Chiral Rabi model with a Kerr term: lowest level of a sector

A doublet (σz = ±1, σ₊ = σ₋† = |↑⟩⟨↓|) couples to untruncated oscillators a and b. In units of a's quantum,
H = a†a + b†b + 1.5σz + 0.02a†²a² + 0.6(aσ₊ + a†σ₋) + 0.6(b†σ₊ + bσ₋).
Enclose the lowest energy E among the states that H connects to |0,1,↓⟩ (no quanta in a, one in b).

Bounds and percentage ranges are rounded outwards (lower ends down, upper ends up). Gaps, misses and percentage errors come from the printed numbers.

aσ₊ annihilates |0,1,↓⟩, and b†σ₊ and a†σ₋ alternately generate |0,1,↓⟩, |0,2,↑⟩, |1,2,↓⟩, |1,3,↑⟩, |2,3,↓⟩, …. In this chain d(n) = ⟨n|H|n⟩ and β(n) = ⟨n−1|H|n⟩², counting sites from 0.
|j,j+1,↓⟩: d(2j) = j + (j+1) − 1.5 + 0.02j(j−1) = 0.02j² + 1.98j − 0.5, β(2j) = 0.36j.
|j,j+2,↑⟩: d(2j+1) = j + (j+2) + 1.5 + 0.02j(j−1) = 0.02j² + 1.98j + 3.5, β(2j+1) = 0.36(j+2).
Thus d = −0.5, 3.5, 1.5, 5.5, 3.54, 7.54, 5.62, 9.62, … and β = 0, 0.72, 0.36, 1.08, 0.72, 1.44, 1.08, 1.8, ….

For any weight q > 0, a link can lower the energy by at most qψ(n)² + (β/q)ψ(n−1)², by a completed square. So H ≥ diag R, with R(n) = d(n) − q(n) − β(n+1)/q(n+1) and q(0) = 0. The weights q(2j) = 2j and q(2j+1) = 2(j+2) give
R(2j) = 0.02j² + 1.98j − 0.5 − 2j − 0.18 = 0.02j² − 0.02j − 0.68,
R(2j+1) = 0.02j² + 1.98j + 3.5 − 2(j+2) − 0.18 = 0.02j² − 0.02j − 0.68.
So R = −0.68, −0.68, −0.68, −0.68, −0.64, … and E ≥ R(0) = −0.68.

Now keep sites 0 to 3 exact. For the tail, q(2j) = 1.6j and q(2j+1) = 1.6(j+2) give
R(2j) = 0.02j² + 1.98j − 0.5 − 1.6j − 0.225 = 0.02j² + 0.38j − 0.725,
R(2j+1) = 0.02j² + 1.98j + 3.5 − 1.6(j+2) − 0.225 = 0.02j² + 0.38j + 0.075.
Beyond site 3, R(n) ≥ R(4) = 0.115 ≥ x = −0.6802, so there the pivots of H − x, eliminated inwards by p(n) = d(n) − x − β(n+1)/p(n+1), are at least q(n). From q(4) = 3.2, rounding down:
p(3): 6.1802 − 0.72/3.2 → 5.9552
p(2): 2.1802 − 1.08/5.9552 → 1.9988
p(1): 4.1802 − 0.36/1.9988 → 4
p(0): 0.1802 − 0.72/4 → 0.0002
All are positive, so E ≥ −0.6802. The state ψ = (100, −21, 6, −1) has Σψ² = 10478 and Σdψ² = −5000 + 1543.5 + 54 + 5.5 = −3397, and the links subtract 2(2100√0.72 + 126√0.36 + 6√1.08) ≥ 3727.4, so ⟨H⟩ ≤ (−3397 − 3727.4)/10478 ≤ −0.6799.

The coupling lowers the level by S = d(0) − E ≈ 0.180. Each row is a separate certificate, whose pivots keep more digits than the worked ones.
last site kept | lower (pivots) | upper (chain cut there) | gap/S | time
1 | −0.6820 | −0.6725 | 0.053 | 4 ms
2 | −0.68018 | −0.67936 | 0.0046 | 4 ms
3 | −0.680006 | −0.679979 | 1.5e-4 | 4 ms
4 | −0.6800001 | −0.6799989 | 6.7e-6 | 5 ms
5 | −0.679999795 | −0.679999769 | 1.4e-7 | 4 ms

Uncertified, ⟨a†a⟩ ≈ 0.00399, ⟨b†b⟩ ≈ 1.05 and ⟨σz⟩ ≈ −0.914.

Second-order perturbation theory about site 0 gives −0.5 − 0.72/4 ≈ −0.68000000, which is too low by 1.1e-4% to 1.3e-4% of S. Fourth order adds (0.72/4²)(0.72/4 − 0.36/2) ≈ 0, and the sum, −0.68000000, is too low by 1.1e-4% to 1.3e-4% of S.

With the couplings scaled by λ, new round weights, and the miss and S taken from each row's upper bound:
λ | bound from the least R | E | its miss/S
0.25 | −0.5113 | [−0.5113, −0.5112] | none seen
0.5 | −0.5450000000 | [−0.5449999994, −0.5449999982] | at most about 4.0e-6%
1.5 | −0.90500000 | [−0.90499477, −0.90499476] | 0.0013%
2 | −1.2200000 | [−1.2199505, −1.2199504] | 0.0069%
3 | −2.12000 | [−2.11895, −2.11894] | 0.065%